An organic radical with 7 nuclei, in a field

An electron spin 1/2 has H = 50 Sᶻ + Σ A S·I (model values, MHz) with 1 × ¹⁹F (I = 1/2, A = 24), 3 × ¹H (I = 1/2, A = 20) and 3 × ²H (I = 1, A = −3). Bound the lowest energy E at M = Sᶻ + Σ Iᶻ = −7/2, 1/2 and 7/2.

Bounds are rounded outwards (lower ones down, upper ones up), and the pieces' minima and the coefficients in Hψ/ψ are rounded down. Gains and percentages come from the printed bounds.

A star of bonds has no sign problem, so by Perron–Frobenius each group's total spin K is maximal in the lowest state, K = (1/2, 3/2, 3). Give each a piece A S·K + βSᶻ − μm, with m = Sᶻ + Kᶻ. These sum to H − μM if Σβ = 50 + 2μ, and then E ≥ μM + the sum of their minima. Their lower Breit–Rabi levels are −A/4 − μm − ½√(A²(K+½)² + 2Aβm + β²), or AK/2 ± β/2 − μm in the stretched states m = ±(K+½). With μ = 0, β = (29, 21, 0) gives E ≥ −24.822 − 31.838 − 4.500 = −61.16 at every M.

Barta's bound is E ≥ min Hψ/ψ for any ψ > 0, with the off-diagonal elements made negative. View a group as 2K qubits with n up, and take ψ = Π zⁿ. To the diagonal energy, flip-flops add −Σ|A|z(2K − n)/2 with the electron up, and −Σ|A|n/(2z) with it down.

M = −7/2. The basis state Sᶻ = −1/2, Kᶻ = (1/2, −1/2, −3) gives E ≤ −(50 + 24×1/2 − 20×1/2 + 3×3)/2 = −30.5. With μ = −8 the minima are:
  A = 24, β = 12.2, at m = 0: −6 − ½√(24² + 12.2²) ≥ −19.462
  A = 20, β = 37.4, at m = −1: −5 − 8 − ½√(40² − 1496 + 37.4²) ≥ −32.383
  A = −3, β = −15.6, at m = −5/2: 0.75 − 20 − ½√(10.5² − 234 + 15.6²) ≥ −24.719
So E ≥ −19.462 − 32.383 − 24.719 + 28 = −48.564. With z = (1.7, 1.1, 0.073), Hψ/ψ is at least:
  electron up, Σn = 1: −45.557 + 32.4n₁ + 21n₂ − 1.391n₃, least at (0, 0, 1): −46.948
  electron down, Σn = 2: −8.5 − 19.059n₁ − 19.091n₂ − 19.048n₃, least at (0, 2, 0): −46.682
So E ≥ −46.948 by Barta. Diagonalizing 8 states certifies [−40.9362, −40.9361], with ⟨Kᶻ⟩ ≈ (0.09, −0.26, −2.99).

M = 1/2. The basis state Sᶻ = −1/2, Kᶻ = (1/2, 3/2, −1) gives E ≤ −(50 + 24×1/2 + 20×3/2 + 3×1)/2 = −47.5. With μ = 0.8 the minima are:
  A = 24, β = 26, at m = 0: −6 − ½√(24² + 26²) ≥ −23.692
  A = 20, β = 17.6, at m = 1: −5 − 0.8 − ½√(40² + 704 + 17.6²) ≥ −31.363
  A = −3, β = 8, at m = −3/2: 0.75 + 1.2 − ½√(10.5² + 72 + 8²) ≥ −5.897
So E ≥ −23.692 − 31.363 − 5.897 + 0.4 = −60.552. With z = (1.7, 1.7, 2.4), Hψ/ψ is at least:
  electron up, Σn = 5: −84.5 + 32.4n₁ + 27n₂ + 2.1n₃, least at (0, 0, 5): −74
  electron down, Σn = 6: −8.5 − 19.059n₁ − 15.883n₂ + 0.875n₃, least at (1, 3, 2): −73.458
So E ≥ −74 by Barta. Diagonalizing 16 states certifies [−52.8481, −52.8480], with ⟨Kᶻ⟩ ≈ (0.48, 1.45, −0.98).

M = 7/2. The basis state Sᶻ = −1/2, Kᶻ = (1/2, 3/2, 2) gives E ≤ −(50 + 24×1/2 + 20×3/2 − 3×2)/2 = −43. With μ = 1.8 the minima are:
  A = 24, β = 24.6, at m = 0: −6 − ½√(24² + 24.6²) ≥ −23.185
  A = 20, β = 15, at m = 1: −5 − 1.8 − ½√(40² + 600 + 15²) ≥ −31.423
  A = −3, β = 14, at m = 3/2: 0.75 − 2.7 − ½√(10.5² − 126 + 14²) ≥ −8.663
So E ≥ −23.185 − 31.423 − 8.663 + 6.3 = −56.971. With z = (3, 3.8, 33), Hψ/ψ is at least:
  electron up, Σn = 8: −438.5 + 48n₁ + 48n₂ + 48n₃, least at (1, 3, 4): −54.5
  electron down, Σn = 9: −8.5 − 16n₁ − 12.632n₂ + 1.454n₃, least at (1, 3, 5): −55.126
So E ≥ −55.126 by Barta. Diagonalizing 8 states certifies [−48.8232, −48.8231], with ⟨Kᶻ⟩ ≈ (0.47, 1.44, 2.01).

Each bound's distance from the upper end of E's enclosure, relative to that end's gain below the basis state. The last two bounds optimize a log ψ that is quadratic in the n's:
M | gain | pieces | Barta | quadratic, lower | quadratic, upper
−7/2 | 10.4361 | 73% | 58% | −40.9362 (<0.01%) | −40.9361 (<0.01%)
1/2 | 5.348 | 144% | 396% | −53.79 (18%) | −52.8453 (0.050%)
7/2 | 5.8231 | 140% | 108% | −48.8232 (<0.01%) | −48.8231 (<0.01%)